An electron in a layer with a Coulomb-like wall potential and an electric field: Temple and Lehmann bounds

In effective atomic units, H = −½ d²/dz² − 0.5/z + z acts in the 1D continuum region 0 < z < 2, with ψ = 0 on both walls. The electric force is 1, towards the left wall. Enclose E, the second level.

Bounds, including intermediate ones, are rounded outwards (lower ones down, upper ones up). Gaps and percentages come from the printed numbers.

If E < ρ ≤ E₃, the third level, then (H − E)(H − ρ) ≥ 0. That gives Temple's E ≥ ⟨H⟩ − variance/(ρ − ⟨H⟩) whenever ⟨H⟩ < ρ. The term z is at least 0. Removing the wall at z = 2 lowers every level, to the Coulomb level n = 3, so E₃ ≥ −0.5²/(2·3²) ≥ −0.01389. A share 0.11 of the kinetic energy holds −0.5/z above its level n = 1, −0.125/0.11. The other 0.89 sees the empty cavity, whose third level exceeds 11.1, so E₃ ≥ 0.89·11.1 − 0.125/0.11 ≥ 8.742. The tangent 0.5/z ≤ (3/32)/z² + 2/3 turns the empty cavity's Bessel order 1/2 into 1/4. That function's third positive zero exceeds 9.042, so E₃ ≥ 9.042²/8 − 2/3 ≥ 9.553. Rounding down, take ρ = 9.5.

Put z = 2x and write ψ = f(x). On 0 < x < 1,
  Hf = [−x f″ − (2 − 16x²)f]/(8x).
The measure is dx, and f needs f(0) = 0 and f(1) = 0. The first four basis functions are
  f₁ = x − x²,  Hf₁ = (1/4)x + 2x² − 2x³
  f₂ = x² − x³,  Hf₂ = −1/4 + ½x + (1/4)x² + 2x³ − 2x⁴
  f₃ = x³ − x⁴,  Hf₃ = −(3/4)x + (5/4)x² + (1/4)x³ + 2x⁴ − 2x⁵
  f₄ = x⁴ − x⁵,  Hf₄ = −(3/2)x² + (9/4)x³ + (1/4)x⁴ + 2x⁵ − 2x⁶
i, j | ⟨fᵢ, fⱼ⟩ | ⟨fᵢ, Hfⱼ⟩ | ⟨Hfᵢ, Hfⱼ⟩
1, 1 | 1/30 | 13/240 | 61/560
1, 2 | 1/60 | 53/1680 | 41/448
2, 2 | 1/105 | 41/1680 | 557/5040
1, 3 | 1/105 | 17/840 | 307/4032
2, 3 | 1/168 | 13/720 | 1027/10080
3, 3 | 1/252 | 149/10080 | 269/2464
1, 4 | 1/168 | 1/72 | 47/720
2, 4 | 1/252 | 137/10080 | 7003/73920
3, 4 | 1/360 | 83/6930 | 16351/147840
4, 4 | 1/495 | 1139/110880 | 343237/2882880

The 2×2 secular equation 56ε² − 392ε + 461 = 0 has roots 1.4956 and 5.5045 (rounded up), so E ≤ 5.5045. Lehmann's vector, which maximizes the Temple bound, is near
  f = 4f₁ − 9f₂ = 4x − 13x² + 9x³,
  Hf = 9/4 − (7/2)x + (23/4)x² − 26x³ + 18x⁴,
with ⟨H⟩ = 961/176 ≈ 5.4602 and variance 9.3734. Subtracting 9.3734/4.0398 ≈ 2.3203 gives E ≥ 3.13.
The 3×3 secular equation 24ε³ − 471ε² + 2293ε − 2456 = 0 has roots 1.4955, 5.3580 and 12.772 (rounded up), so E ≤ 5.3580. Lehmann's vector is near
  f = 3f₁ − 8f₂ + 3f₃ = 3x − 11x² + 11x³ − 3x⁴,
  Hf = 2 − (11/2)x + (31/4)x² − (85/4)x³ + 22x⁴ − 6x⁵,
with ⟨H⟩ = 557/104 ≈ 5.36 and variance 7.601. Subtracting 7.601/4.14 ≈ 1.84 gives E ≥ 3.52.
The 4×4 secular equation ε⁴ − 44.0000ε³ + 567.955ε² − 2363.99ε + 2405.11 ≈ 0 has roots 1.4933, 5.1734, 12.576 and 24.758 (rounded up), so E ≤ 5.1734. Lehmann's vector is near
  f = 7f₁ − 49f₃ + 36f₄ = 7x − 7x² − 49x³ + 85x⁴ − 36x⁵,
  Hf = (77/2)x − (405/4)x² + (219/4)x³ − 89x⁴ + 170x⁵ − 72x⁶,
with ⟨H⟩ = 257269/49448 ≈ 5.2028 and variance 0.3660. Subtracting 0.3660/4.297 ≈ 0.0852 gives E ≥ 5.1176.

More polynomials close the gap, which is given relative to Δ = E₃ − E ≈ 6.07:
functions | Ritz upper | Temple with Ritz's vector | Lehmann lower | gap/Δ | seconds
2 | 5.6 | 3.1 | 3.1 | 0.41 | 0.003
3 | 5.4 | 3.5 | 3.5 | 0.31 | 0.003
4 | 5.174 | 4.984 | 5.123 | 0.0084 | 0.005
5 | 5.1620 | 5.1348 | 5.1520 | 0.0016 | 0.006
7 | 5.161040 | 5.161007 | 5.161028 | 2.0e-6 | 0.01
9 | 5.161038718 | 5.161038602 | 5.161038681 | 6.1e-9 | 0.01

The lower bound that each floor gives, with four functions (the last is min Hψ/ψ for a polynomial with two nodes):
floor | ρ | Lehmann
free atom | −0.01389 | no bound
shared kinetic energy | 8.742 | 5.1053
inverse-square tangent | 9.553 | 5.1243
local energy | 11.22 | 5.1490
At ρ = 9.5, raising the lower bound from 5.123 to 5.161038681 closes 75% of the 4-function gap.

Local-energy bounds on the same level as the outer wall moves:
outer wall's z | lower | upper
1.4 | 9.6503 | 9.6504
1.8 | 6.1264 | 6.1265
2 | 5.1610 | 5.1611
2.6 | 3.6509 | 3.6510